Mean-field theory and entanglement in the XY model on a tetrahedron

Each site has a spin ½ with Pauli matrices X, Y, Z, and a string is a product of these. Is the lowest energy of a product of single-site states also a lower bound on the lowest eigenvalue E₀?
  (a) H = −2X₁X₂ − 2X₁X₃ − 2X₁X₄ − 2X₂X₃ − 2X₂X₄ − 2X₃X₄ − Y₁Y₂ − Y₁Y₃ − Y₁Y₄ − Y₂Y₃ − Y₂Y₄ − Y₃Y₄
  (b) H = −2X₁X₂ − 2X₁X₃ − 2X₁X₄ − 2X₂X₃ − 2X₂X₄ − 2X₃X₄ − 3Y₁Y₂ − 3Y₁Y₃ − 3Y₁Y₄ − 3Y₂Y₃ − 3Y₂Y₄ − 3Y₃Y₄

Bounds are rounded outwards (lower ones down, upper ones up). Percentages come from the rounded numbers as printed.

(a) Such a product, with Bloch vectors (xᵢ, yᵢ, zᵢ), has the energy E = −2x₁x₂ − 2x₁x₃ − 2x₁x₄ − 2x₂x₃ − 2x₂x₄ − 2x₃x₄ − y₁y₂ − y₁y₃ − y₁y₄ − y₂y₃ − y₂y₄ − y₃y₄. Each vector has length at most 1, so with one Lagrange multiplier for each site,
  L = 6(x₁² + y₁²) + 6(x₂² + y₂²) + 6(x₃² + y₃²) + 6(x₄² + y₄²) ≤ 24,
and completing the squares gives
  2E + L = (2/3)(3x₁ − x₂ − x₃ − x₄)² + (4/3)(2x₂ − x₃ − x₄)² + 4(x₃ − x₄)² + (1/6)(6y₁ − y₂ − y₃ − y₄)² + (7/30)(5y₂ − y₃ − y₄)² + (7/20)(4y₃ − y₄)² + (21/4)y₄².
So every product of single-site states, and every mixture of them, has E ≥ −12.

Now allow entanglement, and take these blocks side by side (unnormalized, with Z = 1 on ↑):
  |↑⟩ + |↓⟩ on site 1, with ⟨X₁⟩ = 1, ⟨Y₁⟩ = 0
  3|↑↑↑⟩ + 4|↑↑↓⟩ + 4|↑↓↑⟩ + 4|↑↓↓⟩ + 4|↓↑↑⟩ + 4|↓↑↓⟩ + 4|↓↓↑⟩ + 3|↓↓↓⟩ on sites 2, 3 and 4, with ⟨X₂⟩ = ⟨X₃⟩ = ⟨X₄⟩ = ⟨X₂X₃⟩ = ⟨X₂X₄⟩ = ⟨X₃X₄⟩ = 56/57, ⟨Y₂⟩ = ⟨Y₃⟩ = ⟨Y₄⟩ = 0, ⟨Y₂Y₃⟩ = ⟨Y₂Y₄⟩ = ⟨Y₃Y₄⟩ = 8/57
A term's mean is the product of its parts' means in the blocks. This gives ⟨H⟩ = −2·(56/57) − 2·(56/57) − 2·(56/57) − 2·(56/57) − 2·(56/57) − 2·(56/57) − 8/57 − 8/57 − 8/57 = −232/19 ≤ −12.2105. That is 1.8% deeper than the bound on products. So mean-field theory gives no lower bound, and every ground state is entangled.

On any set of mutually anticommuting strings P, Σ⟨P⟩² ≤ 1, because the operator Σ⟨P⟩P has the mean Σ⟨P⟩² and squares to that same number. These inequalities can be added with weights. The weighted sets
  1 × {X₁X₃, Y₁Y₂}
  1 × {X₂X₃, Y₁Y₃}
  1 × {X₁X₂, Y₂Y₃}
  1 × {X₂X₄, Y₁Y₄}
  1 × {X₃X₄, Y₂Y₄}
  1 × {X₁X₄, Y₃Y₄}
add up to ⟨X₁X₂⟩² + ⟨X₁X₃⟩² + ⟨X₁X₄⟩² + ⟨X₂X₃⟩² + ⟨X₂X₄⟩² + ⟨X₃X₄⟩² + ⟨Y₁Y₂⟩² + ⟨Y₁Y₃⟩² + ⟨Y₁Y₄⟩² + ⟨Y₂Y₃⟩² + ⟨Y₂Y₄⟩² + ⟨Y₃Y₄⟩² ≤ 6. By Cauchy–Schwarz, with each squared coupling divided by its coefficient in that sum,
  ⟨H⟩² ≤ 6·(4 + 4 + 4 + 4 + 4 + 4 + 1 + 1 + 1 + 1 + 1 + 1) = 180,
so all states have ⟨H⟩ ≥ −6√5 ≥ −13.4165.

Hence −13.4165 ≤ E₀ ≤ −12.2105, a gap of 9.9% of the trial energy's depth below the spectrum's mean (at 0). Numerically (uncertified) E₀ ≈ −12.9282, so the upper bound has 60% of the slack.

(b) Here E = −2x₁x₂ − 2x₁x₃ − 2x₁x₄ − 2x₂x₃ − 2x₂x₄ − 2x₃x₄ − 3y₁y₂ − 3y₁y₃ − 3y₁y₄ − 3y₂y₃ − 3y₂y₄ − 3y₃y₄. With
  L = 9(x₁² + y₁²) + 9(x₂² + y₂²) + 9(x₃² + y₃²) + 9(x₄² + y₄²) ≤ 36,
we have
  2E + L = (3y₁ − y₂ − y₃ − y₄)² + 2(2y₂ − y₃ − y₄)² + 6(y₃ − y₄)² + (1/9)(9x₁ − 2x₂ − 2x₃ − 2x₄)² + (11/63)(7x₂ − 2x₃ − 2x₄)² + (11/35)(5x₃ − 2x₄)² + (33/5)x₄².
So every product of single-site states has E ≥ −18.

Now allow entanglement, and take these blocks side by side:
  |↑⟩ − i|↓⟩ on site 1, with ⟨X₁⟩ = 0, ⟨Y₁⟩ = −1
  2i|↑↑↑⟩ + 3|↑↑↓⟩ + 3|↑↓↑⟩ − 3i|↑↓↓⟩ + 3|↓↑↑⟩ − 3i|↓↑↓⟩ − 3i|↓↓↑⟩ − 2|↓↓↓⟩ on sites 2, 3 and 4, with ⟨X₂⟩ = ⟨X₃⟩ = ⟨X₄⟩ = 0, ⟨Y₂⟩ = ⟨Y₃⟩ = ⟨Y₄⟩ = −30/31, ⟨X₂X₃⟩ = ⟨X₂X₄⟩ = ⟨X₃X₄⟩ = 6/31, ⟨Y₂Y₃⟩ = ⟨Y₂Y₄⟩ = ⟨Y₃Y₄⟩ = 30/31
This gives ⟨H⟩ = −2·(6/31) − 2·(6/31) − 2·(6/31) − 3·(−1)·(−30/31) − 3·(−1)·(−30/31) − 3·(−1)·(−30/31) − 3·(30/31) − 3·(30/31) − 3·(30/31) = −576/31 ≤ −18.5806. That is 3.2% deeper than the bound on products, so the ground state is entangled.

The weighted sets
  1 × {X₁X₃, Y₁Y₂}
  1 × {X₂X₃, Y₁Y₃}
  1 × {X₁X₂, Y₂Y₃}
  1 × {X₂X₄, Y₁Y₄}
  1 × {X₃X₄, Y₂Y₄}
  1 × {X₁X₄, Y₃Y₄}
add up to ⟨X₁X₂⟩² + ⟨X₁X₃⟩² + ⟨X₁X₄⟩² + ⟨X₂X₃⟩² + ⟨X₂X₄⟩² + ⟨X₃X₄⟩² + ⟨Y₁Y₂⟩² + ⟨Y₁Y₃⟩² + ⟨Y₁Y₄⟩² + ⟨Y₂Y₃⟩² + ⟨Y₂Y₄⟩² + ⟨Y₃Y₄⟩² ≤ 6. By Cauchy–Schwarz,
  ⟨H⟩² ≤ 6·(4 + 4 + 4 + 4 + 4 + 4 + 9 + 9 + 9 + 9 + 9 + 9) = 468,
so all states have ⟨H⟩ ≥ −6√13 ≥ −21.6334.

Hence −21.6334 ≤ E₀ ≤ −18.5806, a gap of 16% of the trial energy's depth below the spectrum's mean (at 0). Numerically E₀ ≈ −20.5830, so the upper bound has 66% of the slack.